Two equal rooms joined by one door

The hard box 0 < x < 12, 0 < y < 10 has a thin hard wall at x = 6, open for 3 < y < 6. Bound the lowest levels of the continuum −∇².

Bounds, including those on the lowest level's shift, are rounded outwards (lower ones down, upper ones up). Gaps and the shift come from the printed numbers.

Without the wall, the first levels are 61π²/3600 = 0.1672 and 17π²/450 = 0.372852. With the door shut, the first is 17π²/450 = 0.372852. At energy E, the mode sin qy with q = mπ/10 has κ = √(q² − E), and with unit value at the wall and zero at both ends, its slope drops there by D = 2κ coth 6κ.

Weinstein's method lowers the levels by relaxing ψ = 0 on the wall to the single condition ∫gψ dy = 0. Take g = 1 on (0, 2.75), 11 on (2.75, 3), 12 on (6, 6.25) and 2 on (6.25, 10), so that G = ∫g sin qy dy = [1 + 10 cos(11q/4) − 11 cos(3q) + 12 cos(6q) − 10 cos(25q/4) − 2 cos(10q)]/q. At E = 0.292:

m | κ | D | G | G²/D ≤
1 | 0.43966i | −1.596 | 10.019 | −62.89
2 | 0.3206 | 0.6692 | −2.868 | 12.30
3 | 0.7722 | 1.545 | 5.734 | 21.29
4 | 1.1345 | 2.269 | 1.669 | 1.23
5 | 1.475 | 2.950 | −2.284 | 1.77
6 | 1.806 | 3.612 | −4.627 | 5.93
7 | 2.1317 | 4.263 | 3.703 | 3.22
8 | 2.4545 | 4.909 | 1.585 | 0.52
9 | 2.7753 | 5.551 | 0.960 | 0.17
10 | 3.095 | 6.190 | 2.501 | 1.02

The later terms add at most 14.43, for a total of at most −1.01. A negative total means that the constraint removes the one level below E, so λ₁ ≥ 0.292. From above, let ψ solve −∇²ψ = Eψ in each room. Across the door it is piecewise linear, with 0 at the ends and 4 at 3.5, 6 at 4.5 and 5 at 5.5. Its transform is F = [−8 sin(3q) + 6 sin(7q/2) + 3 sin(9q/2) + 9 sin(11q/2) − 10 sin(6q)]/q². At E = 0.314:

m | κ | D | F | F²D ≤
1 | 0.4640i | −2.484 | 12.317 | −376.8
2 | 0.28423 | 0.6073 | 3.215 | 6.3
3 | 0.7578 | 1.516 | −9.260 | 130.0
4 | 1.125 | 2.250 | −4.425 | 44.1
5 | 1.4674 | 2.935 | 4.962 | 72.3
6 | 1.7997 | 3.599 | 3.156 | 35.9
7 | 2.1265 | 4.253 | −1.628 | 11.3
8 | 2.450 | 4.900 | −0.673 | 2.3
9 | 2.7713 | 5.543 | 0.274 | 0.5
10 | 3.091 | 6.182 | −1.216 | 9.2

The later terms add at most 58.6, for a total of at most −6.3. This has the sign of ∫|∇ψ|² − Eψ², so λ₁ ≤ 0.314. With several functions of each kind the sums become matrices, whose negative eigenvalues count the levels. The first row below starts afresh, with a constant g on each piece of wall and a single hat function in each door, and later rows subdivide these, most finely near the wall's tips. Levels that the first row already fixes to within 0.05% are left out.

functions g, ψ | λ₁ | λ₃ | λ₅ | λ₁'s gap/shift | time
2, 1 | 0.267 to 0.325 | 0.640 to 0.664 | 0.794 to 0.949 | 90% | 80 ms
8, 5 | 0.3052 to 0.3107 | 0.6536 to 0.6567 | 0.890 to 0.907 | 8.5% | 0.2 s
16, 11 | 0.3073 to 0.3087 | 0.6553 to 0.6559 | 0.8967 to 0.9006 | 2.2% | 0.2 s
31, 23 | 0.30795 to 0.30808 | 0.6556 to 0.6557 | 0.8983 to 0.8988 | 0.20% | 0.4 s

The shift of λ₁ from the shut room is 0.06477 to 0.06491, and the table divides by the first. This shift is also the splitting from the lowest odd state, since that ignores the door.